Intermediate Hamiltonians for a donor with a Gaussian central cell

In the continuum in three dimensions, H = −½∇² + V(r) in atomic units, with V(r) = −1/r − 0.5e^(−r²). Bound the lowest level E with ℓ = 0 and with ℓ = 1, by splitting off a solvable Coulomb Hamiltonian H₀ and projecting the rest on N functions. Errors, in brackets, are relative to the binding energy.

Bounds are rounded outwards (lower ones down, upper ones up), and the Sturmians' κ and Z in the safe direction. Errors come from the printed numbers.

Write H = H₀ + W with W > 0. By Cauchy–Schwarz, W ≥ Σ|i⟩(B⁻¹)ᵢⱼ⟨j| for any N functions, where Bᵢⱼ = ⟨i|1/W|j⟩. Bazley takes H₀'s lowest eigenstates, so the levels are bounded below by those of an N×N matrix, but capped at the first level of H₀ that is left out. Ritz's upper bound uses ⟨i|W|j⟩ in place of B⁻¹. Integrals and eigenvalues are enclosed in interval arithmetic, and errors are measured from the middle of a validated node count's interval. The tables give that matrix's lowest eigenvalue, the cap, and the resulting bounds.

For ℓ = 0, −0.65674433 < E < −0.65674432, and the next level is between −0.13756 and −0.13755. The base potential −1.3/r leaves W = 0.3/r − 0.5e^(−r²). H₀'s levels begin −0.845, −0.21125 and −169/1800, and its first two reduced radial functions are r e^(−13r/10) and (1 − 13r/20)r e^(−13r/20). In the first, ⟨1/W⟩ ≈ 6.99866, whose inverse 0.142884 replaces ⟨W⟩ ≈ 0.196110. For N = 2, with normalized functions, B ≈ [[6.998662, −0.6975550], [−0.6975550, 15.60295]] and B⁻¹ ≈ [[0.143524, 0.00641647], [0.00641647, 0.0643773]].
N | matrix's lowest | cap | lower | Ritz | lower, next level
1 | −0.7021 | −0.21125 | −0.703 (7.0%) | −0.6488 (1.2%) | −0.212 (54%)
2 | −0.7016 | −169/1800 | −0.702 (6.9%) | −0.6502 (1.0%) | −0.1468 (6.7%)
3 | −0.7014 | −169/3200 | −0.702 (6.9%) | −0.6505 (0.95%) | −0.1451 (5.5%)
4 | −0.7014 | −0.0338 | −0.702 (6.9%) | −0.6506 (0.94%) | −0.1447 (5.2%)
6 | −0.7014 | −169/9800 | −0.702 (6.9%) | −0.6507 (0.92%) | −0.1443 (4.9%)

Bound Coulomb states are not complete, but the Sturmians Sₙ, which are r e^(−κr) times Laguerre polynomials orthonormal in the weight 1/r, are. With a base −Z/r, they make H₀ + ½κ² diagonal, with entries κ(n + 1) − Z for n = 0, 1, …. Projecting W on Sₙ/r then proves E ≥ −½κ² if that diagonal plus B⁻¹ is positive, and no omitted entry is negative. Any Z ≥ 1.3 keeps W positive, and Z is taken about as large as the omitted entries allow. The Ritz column uses its own κ, at which −½κ² is its result. For N = 1, κ = 1.148 and Z = 2.29 give the entries −1.142 and 0.006, and B⁻¹ ≈ 1.142053 lifts the first to 0.000053. For N = 2, κ = 1.1466 and Z = 3.4 give the entries −2.2534, −1.1068 and 0.0398. Then B ≈ [[0.443691797, 0.00624331318], [0.00624331318, 0.426927460]], and the sum [[0.00088062, −0.032966], [−0.032966, 1.2360]] has determinant 1.7×10⁻⁶.
N | κ | Z | lower | Sturmian Ritz | time
1 | 1.148 | 2.29 | −0.6590 (0.34%) | −0.6545 (0.34%) | 0.1 s
2 | 1.1466 | 3.4 | −0.65735 (0.092%) | −0.6557 (0.16%) | 0.4 s
3 | 1.14622 | 4.5 | −0.65692 (0.027%) | −0.65598 (0.12%) | 0.6 s
4 | 1.146101 | 5.7 | −0.656774 (0.0045%) | −0.65644 (0.046%) | 0.8 s
6 | 1.1460788 | 8 | −0.6567484 (0.00062%) | −0.656730 (0.0022%) | 1.3 s
From below, one Sturmian beats the best result with six bound states.

For ℓ = 1, −0.12904790 < E < −0.12904789, and the next level is between −0.05688 and −0.05687. With the base −1.3/r, H₀'s levels begin −0.21125, −169/1800 and −169/3200, and its first two reduced radial functions are r²e^(−13r/20) and (1 − 13r/60)r²e^(−13r/30). In the first, ⟨1/W⟩ ≈ 13.08839, whose inverse 0.0764036 replaces ⟨W⟩ ≈ 0.0887480. For N = 2, with normalized functions, B ≈ [[13.0884, −4.38818], [−4.38818, 32.1343]] and B⁻¹ ≈ [[0.0800694, 0.0109341], [0.0109341, 0.0326125]].
N | matrix's lowest | cap | lower | Ritz | lower, next level
1 | −0.13485 | −169/1800 | −0.1349 (4.5%) | −0.1225 (5.1%) | −0.0939 (65%)
2 | −0.13285 | −169/3200 | −0.1329 (3.0%) | −0.1273 (1.4%) | −0.0597 (5.0%)
3 | −0.1323004 | −0.0338 | −0.1324 (2.6%) | −0.1279 (0.89%) | −0.0590 (3.7%)
4 | −0.13206 | −169/7200 | −0.1321 (2.4%) | −0.12810 (0.73%) | −0.0588 (3.4%)
6 | −0.13186 | −169/12800 | −0.1319 (2.2%) | −0.12824 (0.63%) | −0.0586 (3.0%)

The deeper base −4/r, tuned for N = 6, has the levels −2, −8/9 and −0.5. In its lowest state, ⟨1/W⟩ ≈ 0.4314335, whose inverse 2.31785 replaces ⟨W⟩ ≈ 2.84570. For N = 2, with normalized functions, B ≈ [[0.431433, −0.143405], [−0.143405, 1.04397]] and B⁻¹ ≈ [[2.42875, 0.333626], [0.333626, 1.00371]].
N | matrix's lowest | cap | lower | Ritz | lower, next level
1 | 0.3179 | −8/9 | −0.889 (589%) | 0.846 (756%) | −0.889 (1460%)
2 | −0.0969 | −0.5 | −0.500 (287%) | −0.078 (40%) | −0.500 (779%)
3 | −0.128324 | −0.32 | −0.320 (148%) | −0.1260 (2.4%) | −0.320 (463%)
4 | −0.129513 | −2/9 | −0.223 (73%) | −0.12854 (0.39%) | −0.223 (292%)
6 | −0.129518 | −1/8 | −0.12952 (0.37%) | −0.12855 (0.39%) | −0.1250 (120%)
The cap sets the lower bound on E at N = 1, 2, 3 and 4.

With Sturmians, the entries are κ(n + 2) − Z. For N = 1, κ = 0.5095 and Z = 1.52 give the entries −0.501 and 0.0085, and B⁻¹ ≈ 0.501149 lifts the first to 0.00015. For N = 2, κ = 0.50833 and Z = 2.03 give the entries −1.01334, −0.50501 and 0.00332. Then B ≈ [[0.9863746, 0.02111725], [0.02111725, 1.000408]], and the sum [[0.000931980, −0.0214099], [−0.0214099, 0.495034]] has determinant 3.0×10⁻⁶.
N | κ | Z | lower | Sturmian Ritz | time
1 | 0.5095 | 1.52 | −0.12980 (0.58%) | −0.12859 (0.35%) | 0.1 s
2 | 0.50833 | 2.03 | −0.12920 (0.12%) | −0.12879 (0.20%) | 0.4 s
3 | 0.50814 | 2.5 | −0.129104 (0.043%) | −0.12891 (0.11%) | 0.5 s
4 | 0.508075 | 3 | −0.129071 (0.018%) | −0.128981 (0.052%) | 0.8 s
6 | 0.508045 | 4 | −0.1290549 (0.0054%) | −0.129036 (0.0092%) | 1.2 s
From below, two Sturmians beat the best result with six bound states.